Casimir bounds for Fe₆ as a doubly bridged pair of triangles

All 6 sites are Fe³⁺ (s = 5/2). H = Σ J Sᵢ·Sⱼ over 8 bonds (model values, cm⁻¹):
J = 60 on 2–5, 3–4
J = 10 on 1–2, 1–3, 2–3, 4–5, 4–6, 5–6
Bound E₀, the lowest of its 46,656 energies, by splitting H into solvable pieces.

Bounds are rounded outwards (lower ones down, upper ones up). Gaps, the slack and its shares come from the printed numbers.

If H is a sum of pieces, E₀ is at least the sum of their lowest eigenvalues. S(A) sums the spins on the sites A, so S(A)² = Σ s(s+1) + 2Σ Sᵢ·Sⱼ. Two such spins of sizes a and b, coupled to c (written a ⊗ b → c), have S(A)·S(B) = [c(c+1) − a(a+1) − b(b+1)]/2. Images are under the 4 symmetries generated by (2 3)(4 5) and (1 6)(2 4)(3 5).

Minimizing each bond, E₀ ≥ −6×10×(5/2)×(5/2 + 1) − 2×60×(5/2)×(5/2 + 1) = −1575. That would need S₂·S(1,3,5) = −3×8.75 = −26.25, below its minimum −21.25.

A star is a site with some of its neighbours. A linear program shares the couplings among stars:
  10 S₂·S(1,5) ≥ −10×(5/2)×(5 + 1) = −150; likewise S₃·S(1,4), S₄·S(3,6) and S₅·S(2,6)
  5 S₂·S(3,5) ≥ −5×(5/2)×(5 + 1) = −75; likewise S₃·S(2,4), S₄·S(3,5) and S₅·S(2,4)
  30 S₂·S₅ ≥ −30×(5/2)×(5/2 + 1) = −262.5; likewise S₃·S₄
Pairs in several pieces get their full J: 2×5 = 10 on 2–3; 30 + 2×10 + 2×5 = 60 on 2–5 (and pairs equivalent by symmetry). So E₀ ≥ −4×150 − 4×75 − 2×262.5 = −1425. No weights do better: ⟨Sᵢ·Sⱼ⟩ = −6.25 on 1–2, 1–3, 2–3, 4–5, 4–6, 5–6; −8.75 on 2–5, 3–4 obeys all such inequalities at this energy. But it makes S(1,2,3)² = 26.25 + 2×(−3×6.25) = −11.25, below its minimum 0.75.

Adding triangles:
  5 S(1,2,3)² ≥ 5×(1/2)×(3/2) = 3.75; likewise S(4,5,6)²
  60 S₂·S₅ ≥ −60×(5/2)×(5/2 + 1) = −525; likewise S₃·S₄
Subtract the squares' s(s+1) terms, 30×8.75 = 262.5. So E₀ ≥ 2×3.75 − 2×525 − 262.5 = −1305. Bicliques such as S(2,4)·S(3,5) gain nothing.

S(A)², S(B)² and S(A)·S(B) commute, so mixed pieces are solvable too, bonded or not:
  (55/8) S₂·S(1,3,5) + (25/16) S(1,3,5)² is least at 5/2 ⊗ 11/2 → 3: (55/8)×(−65/4) + (25/16)×(143/4) = −3575/64 [4 images]
  −(25/4) S(2,5)·S(3,4) + (185/8) S(2,5)² + (185/8) S(3,4)² is least at 0 ⊗ 0 → 0: −(25/4)×0 + (185/8)×0 + (185/8)×0 = 0
  −(25/8) S₁·S(4,5) + (5/4) S(4,5)² is least at 5/2 ⊗ 3 → 11/2: −(25/8)×(15/2) + (5/4)×12 = −135/16 [2 images]
Pairs in several pieces get their full J: 55/8 + 25/8 = 10 on 1–2; 25/8 − 25/8 = 0 on 1–4; 2×55/8 + 5/2 − 25/4 = 10 on 2–3; 2×25/8 − 25/4 = 0 on 2–4; 185/4 + 2×55/8 = 60 on 2–5 (and pairs equivalent by symmetry). Subtract the squares' s(s+1) terms, (465/4)×(35/4) = 16275/16. So E₀ ≥ −4×3575/64 − 2×135/16 − 16275/16 = −2515/2.

Any state's mean energy bounds E₀ from above. A collinear state with 2, 4 down frustrates 1–3, 5–6 and gives −2×375 − 4×62.5 + 2×62.5 = −875. In a coupled state Sᵢ acts as gᵢS(A) (projection theorem), with g = 1 at first. Joining A to B adds the energy K times the product S(A)·S(B), where K = Σ J gᵢgⱼ over the bonds between them:
  Align S(1,4) to 5: g = 1/2.
  Align S(3,6) to 5: g = 1/2.
  S₂ with S₅, 5/2 ⊗ 5/2 → 0: product (0 − 8.75 − 8.75)/2 = −8.75, K = 60, energy −525.
  S(1,4) with S(3,6), 5 ⊗ 5 → 0: product (0 − 30 − 30)/2 = −30, K = 2×10×(1/2)×(1/2) + 60×(1/2)×(1/2) = 20, energy −600.
So E₀ ≤ −525 − 600 = −1125, with S = 0.

method | certified E₀ | relative gap to −1187.7
8 bonds | ≥ −1575.0 | 33%
+ 18 stars | ≥ −1425.0 | 20%
+ 2 triangles | ≥ −1305.0 | 9.9%
+ 1 biclique | ≥ −1305.0 | 9.9%
7 pieces as above | ≥ −1257.5 | 5.9%
best mixed pieces found (<0.1 s) | ≥ −1257.4 | 5.9%
SDP, ⟨O†O⟩ ≥ 0 for O linear in the spins (6 moments, <0.1 s) | ≥ −1312.6 | 11%
SDP, O quadratic (45 moments, <0.1 s) | ≥ −1198.5 | 0.91%
collinear | ≤ −875.0 | 26%
coupled | ≤ −1125.0 | 5.3%
diagonalization (blocks ≤ 609, 0.5 s) | −1187.8 to −1187.7 | 0

Uncertified ⟨Sᵢ·Sⱼ⟩, averaged over images, in the ground state (coupled state in brackets): −3.99 (−3.75) on 1–2, −1.15 (0.00) on 2–3, −8.38 (−8.13) on 2–5. The last split's slack, −1187.7 + 1257.5 = 69.8, divides among its pieces by how far their means in that state (from unrounded correlations) exceed their minima:
piece | mean | minimum | share with images
−6.25 S(2,5)·S(3,4) + 23.125 S(2,5)² + 23.125 S(3,4)² | 35 | 0 | 50%
6.875 S₂·S(1,3,5) + 1.5625 S(1,3,5)² | −49.5 | −3575/64 | 36%
−3.125 S₁·S(4,5) + 1.25 S(4,5)² | −3.9 | −8.4375 | 13%
Rounding makes the shares total 99%.

Diagonalization finds S = 0 for the ground state. It puts other total spins, led by 1, above −1183.2, so at least 4.5 cm⁻¹ higher.